One electron on the bare nuclei of C₄H₆O₃ (SMILES O=C(O)C1COC1)

The 13 nuclei of C₄H₆O₃ are fixed by this idealized Z-matrix, in bohr and degrees:
O1
C2 O1 2.3
O3 C2 2.55 O1 118
C4 C2 2.9 O1 128 O3 180
C5 C4 2.9 C2 117 O1 −40
O6 C5 2.75 C4 91 C2 −130
C7 O6 2.75 C5 90 C4 15
H8 O3 1.85 C2 104 O1 0
H9 C4 2.1 C2 111 O1 90
H10 C5 2.05 C4 116 C2 −20
H11 C5 2.05 C4 115 C2 115
H12 C7 2.05 C4 115 C2 −115
H13 C7 2.05 C4 116 C2 15
One nonrelativistic electron in ℝ³ has H = −½Δ − Σ Zᵢ/rᵢ in atomic units. We enclose the deepest levels of this ion, C₄H₆O₃⁵³⁺.

Bounds are rounded outwards (lower ones down, upper ones up). Percentages come from the printed numbers.

Near a nucleus Z, the other 12 attract by Φ + U₁ + U₂ + …, where the multipole Uₗ has the angular mean square (Mₗrˡ)²/(2l+1), so M₁ is the field. Its 1s level should be near e = −Z²/2 − Φ. Distances are shown rounded, but all sums use them unrounded.
O1: Φ = 6/2.3 + 8/4.16 + 6/4.68 + 6/5.87 + 8/7.95 + 6/6.93 + 1/4.08 + 1/5.73 + 1/5.59 + 1/6.94 + 1/8.48 + 1/7.06 ≈ 9.710, so e ≈ −41.710. The fields, 1.1 from C2, 0.46 from O3, 0.27 from C4, 0.17 from C5 and 8 more, combine to M₁ = 2.18; M₂ = 0.618 and M₃ = 0.224.
C2: Φ = 8/2.3 + 8/2.55 + 6/2.9 + 6/4.95 + 8/6.45 + 6/4.90 + 1/3.49 + 1/4.15 + 1/5.22 + 1/6.33 + 1/6.29 + 1/5.14 ≈ 13.593, so e ≈ −31.593. The fields, 1.5 from O1, 1.2 from O3, 0.71 from C4, 0.25 from C7 and 8 more, combine to M₁ = 0.287; M₂ = 0.792 and M₃ = 0.458.
O3: Φ = 8/4.16 + 6/2.55 + 6/4.57 + 6/6.99 + 8/7.77 + 6/5.50 + 1/1.85 + 1/5.59 + 1/7.29 + 1/8.56 + 1/6.41 + 1/5.12 ≈ 9.890, so e ≈ −41.890. The fields, 0.92 from C2, 0.46 from O1, 0.29 from H8, 0.29 from C4 and 8 more, combine to M₁ = 1.85; M₂ = 0.463 and M₃ = 0.190.
C4: Φ = 8/4.68 + 2×6/2.9 + 8/4.57 + 8/4.03 + 6/2.90 + 1/6.10 + 1/2.1 + 2×1/4.22 + 2×1/4.20 ≈ 13.239, so e ≈ −31.239. The fields, 0.71 from C7, 0.71 from C2, 0.71 from C5, 0.49 from O6 and 8 more, combine to M₁ = 1.12; M₂ = 0.373 and M₃ = 0.238.
C5: Φ = 8/5.87 + 6/4.95 + 8/6.99 + 6/2.9 + 8/2.75 + 6/3.89 + 1/8.29 + 1/4.17 + 2×1/2.05 + 1/5.52 + 1/5.12 ≈ 11.952, so e ≈ −29.952. The fields, 1.1 from O6, 0.71 from C4, 0.40 from C7, 0.25 from C2 and 8 more, combine to M₁ = 1.71; M₂ = 0.298 and M₃ = 0.246.
O6: Φ = 8/7.95 + 6/6.45 + 8/7.77 + 6/4.03 + 2×6/2.75 + 1/9.34 + 1/5.22 + 1/3.89 + 1/4.000 + 1/3.97 + 1/4.02 ≈ 10.126, so e ≈ −42.126. The fields, 0.79 from C5, 0.79 from C7, 0.37 from C4, 0.14 from C2 and 8 more, combine to M₁ = 2.03; M₂ = 0.385 and M₃ = 0.149.
C7: Φ = 8/6.93 + 6/4.90 + 8/5.50 + 6/2.90 + 6/3.89 + 8/2.75 + 1/7.23 + 1/4.24 + 1/5.01 + 1/5.53 + 2×1/2.05 ≈ 12.083, so e ≈ −30.083. The fields, 1.1 from O6, 0.71 from C4, 0.40 from C5, 0.26 from O3 and 8 more, combine to M₁ = 1.66; M₂ = 0.314 and M₃ = 0.247.

Cutting space into disjoint balls and their exterior, with Neumann conditions, lowers every level. For a nucleus alone in a ball of radius d, the slopes of hydrogen's regular s and p solutions at Zd give floors, in units of Z²: O (d = 0.7) has its first two levels above −0.503×64 and −0.181×64; C (d = 0.8) has its first two levels above −0.509×36 and −0.193×36; H (d = 0.5) has no level under −3.056. In C2's ball the others attract by at most Σ Z/(distance − 0.8) ≈ 8/1.5 + 8/1.75 + 6/2.1 + 6/4.15 + 8/5.65 + 6/4.10 + 1/2.69 + 1/3.35 + 1/4.42 + 1/5.53 + 1/5.49 + 1/4.34, which rounds up to 18.6. The exterior's potential is harmonic, so it is lowest on some ball's surface. For each ball, here are that attraction, the floors under its first two levels, and the floor under the potential on its surface.
ball | others | first | second | surface
O1 | 12.0 | −44.2 | −23.6 | −23.5
C2 | 18.6 | −37.0 | −25.6 | −26.1
O3 | 12.2 | −44.4 | −23.8 | −23.7
C4 | 17.4 | −35.8 | −24.4 | −24.9
C5 | 15.7 | −34.1 | −22.7 | −23.2
O6 | 12.5 | −44.7 | −24.1 | −24.0
C7 | 15.9 | −34.3 | −22.9 | −23.4
H8 (the worst H) | 14.5 | −17.6 | – | −16.5
So at most 7 levels lie under ρ = −26.1, set by C2's surface, and the ground energy is at least −44.7, against −1458 for the united atom.

With that count, Temple's lower bound lies about σ²/(−26.1 − e) under the energy of a trial function with variance σ². A plain 1s has σ² ≈ M₁²/Z² + 9M₂²/2Z⁴ + 45M₃²/Z⁶. The factor 1 + Σ Uₗ(1/(lZ²) + r/((l+1)Z)), over l ≤ L, cancels those multipoles and gains about 9M₁²/4Z⁴ + 15M₂²/2Z⁶ + 525M₃²/8Z⁸.
O1: σ² ≈ 2.18²/64 + 0.618²/910 + 0.224²/5825 ≈ 0.075, and with every remainder bounded it is at most 0.076, costing 0.076/15.6 = 0.0049. Polarizing gains 0.0026 + 1.1×10⁻⁵ + 2.0×10⁻⁷, and leaves σ² ≤ 0.00068, 6.9×10⁻⁵, 5.5×10⁻⁵ for L = 1, 2, 3.
C2: σ² ≈ 0.287²/36 + 0.792²/288 + 0.458²/1037 ≈ 0.0047, and with every remainder bounded it is at most 0.0049, costing 0.0049/5.49 = 0.00089. Polarizing gains 0.00014 + 0.00010 + 8.2×10⁻⁶, and leaves σ² ≤ 0.0025, 0.00028, 3.1×10⁻⁵ for L = 1, 2, 3.
O3: σ² ≈ 1.85²/64 + 0.463²/910 + 0.190²/5825 ≈ 0.054, and with every remainder bounded it is at most 0.054, costing 0.054/15.8 = 0.0034. Polarizing gains 0.0019 + 6.1×10⁻⁶ + 1.4×10⁻⁷, and leaves σ² ≤ 0.00037, 3.7×10⁻⁵, 2.9×10⁻⁵ for L = 1, 2, 3.
C4: σ² ≈ 1.12²/36 + 0.373²/288 + 0.238²/1037 ≈ 0.035, and with every remainder bounded it is at most 0.036, costing 0.036/5.14 = 0.0070. Polarizing gains 0.0022 + 2.2×10⁻⁵ + 2.2×10⁻⁶, and leaves σ² ≤ 0.00054, 0.00012, 4.4×10⁻⁵ for L = 1, 2, 3.
C5: σ² ≈ 1.71²/36 + 0.298²/288 + 0.246²/1037 ≈ 0.082, and with every remainder bounded it is at most 0.083, costing 0.083/3.85 = 0.022. Polarizing gains 0.0051 + 1.4×10⁻⁵ + 2.4×10⁻⁶, and leaves σ² ≤ 0.00083, 0.00031, 0.00023 for L = 1, 2, 3.
O6: σ² ≈ 2.03²/64 + 0.385²/910 + 0.149²/5825 ≈ 0.065, and with every remainder bounded it is at most 0.065, costing 0.065/16.0 = 0.0041. Polarizing gains 0.0023 + 4.2×10⁻⁶ + 8.7×10⁻⁸, and leaves σ² ≤ 0.00028, 4.3×10⁻⁵, 3.8×10⁻⁵ for L = 1, 2, 3.
C7: σ² ≈ 1.66²/36 + 0.314²/288 + 0.247²/1037 ≈ 0.077, and with every remainder bounded it is at most 0.078, costing 0.078/3.98 = 0.020. Polarizing gains 0.0048 + 1.6×10⁻⁵ + 2.4×10⁻⁶, and leaves σ² ≤ 0.00082, 0.00028, 0.00021 for L = 1, 2, 3.

Lehmann's method treats the 7 functions together: if (H−λ)(H−ρ) is negative on the span of m of them, m levels lie between λ and ρ. Terms between sites are bounded by Cauchy–Schwarz. This and Ritz's upper bounds take 0.9 s of interval arithmetic. The table has each level's enclosure without polarization, its widths before rounding as L grows, and the best enclosure.
level | near | L=0 | widths at L=1, 2, 3 | best | width/Φ
1 | O6 | [−42.1298, −42.1256] | 2×10⁻⁵, 2×10⁻⁶, 2×10⁻⁶ | [−42.127965, −42.127962] | 3×10⁻⁵%
2 | O3 | [−41.8939, −41.8904] | 2×10⁻⁵, 2×10⁻⁶, 2×10⁻⁶ | [−41.892327, −41.892325] | 2×10⁻⁵%
3 | O1 | [−41.7149, −41.7099] | 4×10⁻⁵, 4×10⁻⁶, 3×10⁻⁶ | [−41.712625, −41.712621] | 4×10⁻⁵%
4 | C2 | [−31.59345, −31.59255] | 0.0005, 5×10⁻⁵, 7×10⁻⁶ | [−31.592815, −31.592807] | 6×10⁻⁵%
5 | C4 | [−31.2463, −31.2393] | 0.0001, 2×10⁻⁵, 8×10⁻⁶ | [−31.241524, −31.241514] | 8×10⁻⁵%
6 | C7 | [−30.103, −30.082] | 0.0002, 6×10⁻⁵, 5×10⁻⁵ | [−30.08758, −30.08752] | 0.0005%
7 | C5 | [−29.974, −29.952] | 0.0002, 7×10⁻⁵, 5×10⁻⁵ | [−29.95750, −29.95744] | 0.0005%

The O levels spread over at least 0.415, from O6 up to O1. The C levels spread over at least 1.63, from C2 up to C5. To more digits C5's e is in [−29.9523309, −29.9523308], so level 7 lies between 0.00510 and 0.00517 below it. The balls' −44.7 was 6.1% too low.